The octupole polarizability of a well with a hard wall, in three dimensions

One particle moves in the 3D continuum with H = −½∇² + V and V = 4r²/(1 − r²)² − 6/(1 − r²) for r < 1, with a hard wall at r = 1. The positive function ψ = (1 − r²)² solves Hψ = Eψ with E = 0, and so is the ground state. For W = r³ P₃(cos θ), bound α = 2⟨Wψ|(H − E)⁻¹|Wψ⟩/⟨ψ|ψ⟩ from both sides, using only averages in ψ. Bounds are rounded outwards. Widths are taken from the printed bounds; other table entries, intermediate steps and diagnostics use unrounded values.

As an exception, percentages come from the printed numbers.

The density ψ² has ⟨r⁴⟩ = 1/13, ⟨r⁶⟩ = 7/221 and ⟨r⁸⟩ = 63/4199. With u = rψ′/ψ, ⟨u²r⁴⟩ = 21/13, ⟨u²r⁶⟩ = 231/221 and ⟨u²r⁸⟩ = 231/323, and by parts ⟨2urᵏ⟩ = −(k + 3)⟨rᵏ⟩. The angular factor Y = P₃(cos θ) has mean square 1/7, and −r²∇²Y = 12Y.

For a trial response Fψ, the energy above E is ½⟨|∇F|²⟩, so Hylleraas's principle reads α ≥ ⟨4FW − |∇F|²⟩. With F = f(r)Y this is (1/7)⟨4fr³ − f′² − 12f²/r²⟩. The best multiple of r³ gives Kirkwood's α ≥ (1/7)×(14/221)²/(21/13) = 4/11271 ≈ 0.0003548. Adding r⁵ gives the matrix [21/13, 189/221; 189/221, 2331/4199] and source v = (14/221, 126/4199), so f = 5r³/87 − r⁵/29 and α ≥ (1/7)×(56/21489) = 8/21489 ≈ 0.00037228.

From above, take any flow J that carries the induced charge, −∇·(ψ²J) = 2ψ²W. Then ⟨4FW − |∇F|²⟩ = ⟨|J|² − |J − ∇F|²⟩, so α ≤ ⟨|J|²⟩ (Thomson's principle), with no need for a gap. For J = aY r̂ + br∇Y, any a(r) fixes 12b = 2r⁴ + ra′ + (2 + 2u)a, and α ≤ (1/7)⟨a² + 12b²⟩. A purely angular flow gives α ≤ (1/21)⟨r⁸⟩ = 3/4199 ≈ 0.0007145. For a = cr², the bound is (1/84)[252/4199 − 2×(70/221)c + Bc²], with B = 4×(21/13) − 28×(1/13) = 56/13. At c = 5/68 it is α ≤ 749/1713192 ≈ 0.0004372. Two terms have B = [56/13, 42/17; 42/17, 6720/4199] and the source 5v, so a = 5r²/29 − 5r⁴/29 and α ≤ 8/21489 ≈ 0.00037229.

With n terms on each side (powers 3, 5, 7, 9, … in f, and one lower in a):
n | ms | α ≥ | α ≤ | width/α
1 | 0.6 | 0.000354 | 0.000438 | 23%
2 | 1 | 8/21489 | 8/21489 | 0

The bounds meet, so J = ∇F and α is exact. Kirkwood's value, 4/11271, is 4.7% too low. Read backwards with the last row, Unsöld's α ≤ 2⟨W²⟩/Δ limits the gap Δ from E to this channel's spectrum to at most 24.31.